Bazley against Temple for (Σ⁻, p̄, ¹²C)

With rounded mass ratios and Coulomb forces alone, (Σ⁻, p̄, ¹²C) has masses 5/4, 1 and 12 and charges −1, −1 and 6. In the 3D continuum (ħ = 1),
H = 0.4p₁² + p₂²/2 + p₃²/24 + 1/r₁₂ − 6/r₁₃ − 6/r₂₃.
E is the bottom of the spectrum at zero total momentum.

Final and intermediate bounds are rounded outwards (lower ones down, upper ones up), with the masses around a fixed centre rounded up. Gaps come from the printed bounds.

1. Bazley's projection. Since p₃² = (p₁ + p₂)² = p₁²/5 − p₂²/4 + (5/4)(0.8p₁ + p₂)², the kinetic energy is at least that of masses 1.23 and 1.03 around a fixed centre. Without 1/r₁₂ the ground state is exp(−7.38r₁₃ − 6.18r₂₃), at −22.14 − 18.54 = −40.68, and the next level is 13.905 higher. That alone gives E ≥ −40.68. The bare ground state has ⟨r₁₂⟩ = 3/14.76 + 3/12.36 − (3·7.38² + 7·7.38·6.18 + 3·6.18²)/(2·13.56³) ≤ 0.3263, so by Cauchy–Schwarz 1/r₁₂ is at least 1/0.3263 times its projector. That lifts this one state and leaves the next level where it is.
E ≥ −40.68 + min(1/0.3263, 13.905) ≥ −37.616. It also shows that H's second level is at least −26.775.

2. Unscreened exponents. For ψ = exp(−6.79r₁₃ − 5.54r₂₃),
Hψ/ψ = −44384713/1200000 − 13/(6000r₁₃) + 1/(600r₂₃) + 1/r₁₂ − (188083/60000)·cos θ, with θ the angle at 3.
1/r₁₃ has mean and standard deviation 6.79, and 1/r₂₃ has 5.54; cos θ has mean 0 and variance 1/3. These are independent. Particle 2's cloud has the potential 1/r − (5.54 + 1/r)e^(−11.08r), and ⟨1/r₁₂²⟩ = ∫k dk/((1 + k²/184.4164)(1 + k²/122.7664))².
⟨1/r₁₂⟩ = 6.79·5.54·(6.79² + 3·6.79·5.54 + 5.54²)/12.33³ ≈ 3.8056851
⟨1/r₁₂²⟩ = 2·37.6166²·76.7957/15.4125² − 8·37.6166⁴·ln(6.79/5.54)/15.4125³ ≈ 24.768900, so Var(1/r₁₂) ≈ 10.2857
⟨1/(r₁₂r₁₃)⟩ = 6.79²·5.54·17.87/12.33² ≈ 30.022559, so their covariance is about 4.18196
⟨1/(r₁₂r₂₃)⟩ = 5.54²·6.79·19.12/12.33² ≈ 26.209035, so their covariance is about 5.12554
⟨cos θ/r₁₂⟩ = 37.6166²/12.33³ ≈ 0.754866
H's mean is −44384713/1200000 − (13/6000)·6.79 + (1/600)·5.54 + 3.8056851, between −33.188 and −33.187, so E ≤ −33.187. Its variance, about ((13/6000)·6.79)² + ((1/600)·5.54)² + (188083/60000)²/3 + 10.2857 − (13/3000)·4.18196 + (1/300)·5.12554 − (188083/30000)·0.754866, is at most 8.828.
Temple's inequality, mean − variance/(second level − mean), gives E ≥ −33.188 − 8.828/(33.187 − 26.775) ≥ −34.565.

3. Screened exponents. For ψ = exp(−6.5r₁₃ − 5.2r₂₃),
Hψ/ψ = −79937/2400 − 31/(120r₁₃) − 11/(30r₂₃) + 1/r₁₂ − (169/60)·cos θ.
1/r₁₃ has mean and standard deviation 6.5, and 1/r₂₃ has 5.2.
⟨1/r₁₂⟩ = 6.5·5.2·(6.5² + 3·6.5·5.2 + 5.2²)/11.7³ ≈ 3.602195
⟨1/r₁₂²⟩ = 2·33.8²·69.29/15.21² − 8·33.8⁴·ln(6.5/5.2)/15.21³ ≈ 22.20010, so Var(1/r₁₂) ≈ 9.22429
⟨1/(r₁₂r₁₃)⟩ = 6.5²·5.2·16.9/11.7² ≈ 27.12346, so their covariance is about 3.70919
⟨1/(r₁₂r₂₃)⟩ = 5.2²·6.5·18.2/11.7² ≈ 23.36790, so their covariance is about 4.63649
⟨cos θ/r₁₂⟩ = 33.8²/11.7³ ≈ 0.713306
H's mean is −79937/2400 − (31/120)·6.5 − (11/30)·5.2 + 3.602195, between −33.291 and −33.290, so E ≤ −33.290. Its variance, about ((31/120)·6.5)² + ((11/30)·5.2)² + (169/60)²/3 + 9.22429 − (31/60)·3.70919 − (11/15)·4.63649 − (169/30)·0.713306, is at most 8.990.
Temple's inequality gives E ≥ −33.291 − 8.990/(33.290 − 26.775) ≥ −34.671.

4. Retuned exponents, aimed at Temple's bound. For ψ = exp(−6.7r₁₃ − 5.4r₂₃),
Hψ/ψ = −427457/12000 − 49/(600r₁₃) − 0.15/r₂₃ + 1/r₁₂ − 3.015·cos θ.
1/r₁₃ has mean and standard deviation 6.7, and 1/r₂₃ has 5.4.
⟨1/r₁₂⟩ = 6.7·5.4·(6.7² + 3·6.7·5.4 + 5.4²)/12.1³ ≈ 3.728975
⟨1/r₁₂²⟩ = 2·36.18²·74.05/15.73² − 8·36.18⁴·ln(6.7/5.4)/15.73³ ≈ 23.78645, so Var(1/r₁₂) ≈ 9.8812
⟨1/(r₁₂r₁₃)⟩ = 6.7²·5.4·17.5/12.1² ≈ 28.97415, so their covariance is about 3.9900
⟨1/(r₁₂r₂₃)⟩ = 5.4²·6.7·18.8/12.1² ≈ 25.08704, so their covariance is about 4.9506
⟨cos θ/r₁₂⟩ = 36.18²/12.1³ ≈ 0.73889
H's mean is −427457/12000 − (49/600)·6.7 − 0.15·5.4 + 3.728975, between −33.250 and −33.249, so E ≤ −33.249. Its variance, about ((49/600)·6.7)² + (0.15·5.4)² + 3.015²/3 + 9.8812 − (49/300)·3.9900 − 0.3·4.9506 − 6.03·0.73889, is at most 7.275.
Temple's inequality gives E ≥ −33.250 − 7.275/(33.249 − 26.775) ≥ −34.374.

Result: −34.374 ≤ E ≤ −33.290. Relative to the trial state's total binding, 33.290, the gaps are 22.2% (no repulsion), 13.0% (Bazley), 3.8% (Temple, unscreened exponents), 4.1% (Temple, screened exponents) and 3.3% (Temple, retuned exponents). A large basis gives −33.336 (uncertified), 1.038 above the lower bound and 0.046 below the upper. By Eckart's inequality, the ground state's weight in exp(−6.5r₁₃ − 5.2r₂₃) is at least (33.290 − 26.775)/(34.374 − 26.775) ≥ 0.85.